The best order of 7 unequal ions in a linear harmonic trap

7 classical particles move on the x axis: 2 of kind A (charge q = 1, trap energy 0.5x²), 2 of kind B (charge q = 2, trap energy x²), 2 of kind C (charge q = 3, trap energy 1.5x²) and 1 of kind D (charge q = 9, trap energy 4.5x²). A pair at distance r adds qq′/r. Find the order in the ground state, and enclose its energy E₀.

Bounds, including the cost of other orders, are rounded outwards (lower ones down, upper ones up), and the closest rival's energy down and its slack up. Percentages come from the printed bounds.

Clusters first. Write each trap energy as kx²/2. The k total 21, so Lagrange's identity bounds the trap energy below by Σ_pairs kk′r²/42, and each pair can be minimized alone.
pair | number | energy | best r | minimum
AA | 1 | (1/42)r² + 1/r | 2.759 | 0.5437
AB | 4 | (1/21)r² + 2/r | 2.759 | 1.0874
AC | 4 | (1/14)r² + 3/r | 2.759 | 1.6311
AD | 2 | (3/14)r² + 9/r | 2.759 | 4.8932
BB | 1 | (2/21)r² + 4/r | 2.759 | 2.1748
BC | 4 | (1/7)r² + 6/r | 2.759 | 3.2621
BD | 2 | (3/7)r² + 18/r | 2.759 | 9.7864
CC | 1 | (3/14)r² + 9/r | 2.759 | 4.8932
CD | 2 | (9/14)r² + 27/r | 2.759 | 14.6796
So E₀ ≥ 90.25. The sum of a triple's three such pair energies has the minimum (certified as below) ABA 2.9639 (×2), ACA 4.0797 (×2), ADA 10.6563 (×1), ABB 4.7788 (×2), ACB 6.4736 (×8), ADB 16.3896 (×4), ACC 8.8336 (×2), ADC 22.0990 (×4), BCB 9.5901 (×2), BDB 22.9373 (×1), BCC 12.6466 (×2), BDC 29.4399 (×4), CDC 36.7172 (×1). Each pair lies in 5 triples, and dividing the total by 5 gives E₀ ≥ 95.91. The 35 clusters of 4, divided by 10, give 101.65. The 21 clusters of 5, divided by 10, give 106.16.

In a fixed order each pair energy is convex in x′ − x, so it lies above its tangent at trial positions, a constant force qq′/r². The particles then decouple. With G the net force on one from the others, minimizing kx²/2 − Gx gives E ≥ E_trial − Σ (kx − G)²/(2k) for that whole order. Take ABCDCBA at −3.73, −2.78, −1.68, 0, 1.68, 2.78, 3.73. For each later particle, a row gives the distance, the pair energy and the force on that particle.
A₁ | 0.95, 2.10526, 2.216 | 2.05, 1.46341, 0.714 | 3.73, 2.41287, 0.647 | 5.41, 0.55453, 0.103 | 6.51, 0.30722, 0.047 | 7.46, 0.13405, 0.018
B₂ | 1.1, 5.45455, 4.959 | 2.78, 6.47482, 2.329 | 4.46, 1.34529, 0.302 | 5.56, 0.71942, 0.129 | 6.51, 0.30722, 0.047
C₃ | 1.68, 16.07143, 9.566 | 3.36, 2.67857, 0.797 | 4.46, 1.34529, 0.302 | 5.41, 0.55453, 0.103
D₄ | 1.68, 16.07143, 9.566 | 2.78, 6.47482, 2.329 | 3.73, 2.41287, 0.647
C₅ | 1.1, 5.45455, 4.959 | 2.05, 1.46341, 0.714
B₆ | 0.95, 2.10526, 2.216
particle | G | kx | slack
A₁ | −3.745 | −3.73 | 0.00011
B₂ | −5.55 | −5.56 | 2.5×10⁻⁵
C₃ | −5.095 | −5.04 | 0.00050
D₄ | 0 | 0 | 0
C₅ | 5.095 | 5.04 | 0.00050
B₆ | 5.55 | 5.56 | 2.5×10⁻⁵
A₇ | 3.745 | 3.73 | 0.00011
The rows' pair energies sum to 6.97734 + 14.3013 + 20.64982 + 24.95912 + 6.91796 + 2.10526, and the trap adds 37.83690. The minimum for ABCDCBA is therefore in [113.7464, 113.7478].

trial for ABCDCBA | lower | upper | gap/E₀
equal spacing 1.2 from −3.6, matched to the equilibrium | 64 | 120 | 49%
equilibrium rounded to 0.1 | 113.56 | 113.77 | 0.18%
equilibrium rounded to 0.01 | 113.7464 | 113.7478 | 0.0012%
equilibrium rounded to 0.001 | 113.7475058 | 113.7475076 | 1.6×10⁻⁶%
Measured from the final upper bound, the cluster bounds leave 21%, 16%, 11% and 6.7%.

The closest rival, ABCDBCA, taken at −3.74, −2.78, −1.69, −0.01, 1.51, 2.57, 3.68, has the unbalanced forces 0.043, −0.141, 0.082, 0.141, −0.118, 0.032, 0.011, so it can't go below its energy less its slack, 113.931 − 0.012 = 113.919. Certifying all 318 orders (up to reflection) at their equilibria, in interval arithmetic, took 0.6 s. The table has the lowest 14 and the highest two.
rank | order | spacings | E, at least
1 | ABCDCBA | 0.95, 1.10, 1.68, 1.68, 1.10, 0.95 | 113.7475071
2 | ABCDBCA | 0.95, 1.10, 1.68, 1.51, 1.06, 1.11 | 113.930
3 | ABBDCCA | 0.95, 0.96, 1.54, 1.65, 1.20, 1.11 | 113.958
4 | ABCDCAB | 0.95, 1.10, 1.68, 1.68, 0.89, 0.84 | 114.058
5 | AACDCBB | 0.75, 0.96, 1.73, 1.65, 1.03, 1.03 | 114.108
6 | ACBDBCA | 1.11, 1.06, 1.51, 1.51, 1.06, 1.11 | 114.113
7 | ABCDACB | 0.95, 1.10, 1.68, 1.30, 0.86, 1.19 | 114.159
8 | AABCDCB | 0.73, 0.79, 1.02, 1.64, 1.74, 1.22 | 114.188
9 | AACDBCB | 0.75, 0.96, 1.73, 1.48, 1.02, 1.18 | 114.216
10 | ACBDCAB | 1.11, 1.06, 1.51, 1.67, 0.89, 0.84 | 114.241
11 | AACBDCB | 0.74, 0.93, 1.01, 1.48, 1.74, 1.22 | 114.255
12 | AABDCCB | 0.75, 0.83, 1.59, 1.63, 1.15, 1.18 | 114.284
13 | ACCDBAB | 1.11, 1.20, 1.65, 1.53, 0.76, 0.83 | 114.288
14 | AACCDBB | 0.74, 0.93, 1.14, 1.63, 1.61, 1.07 | 114.301
317 | CCAABBD | 1.20, 0.73, 0.47, 0.59, 0.76, 1.42 | 120.73
318 | CCBAABD | 1.21, 0.90, 0.59, 0.46, 0.60, 1.41 | 120.81
The first equilibrium's energy is at most 113.7475072. So 113.7475071 ≤ E₀ ≤ 113.7475072, and the ground state is ABCDCBA. Any inequivalent order costs at least 0.18 more, about 0.16% of E₀.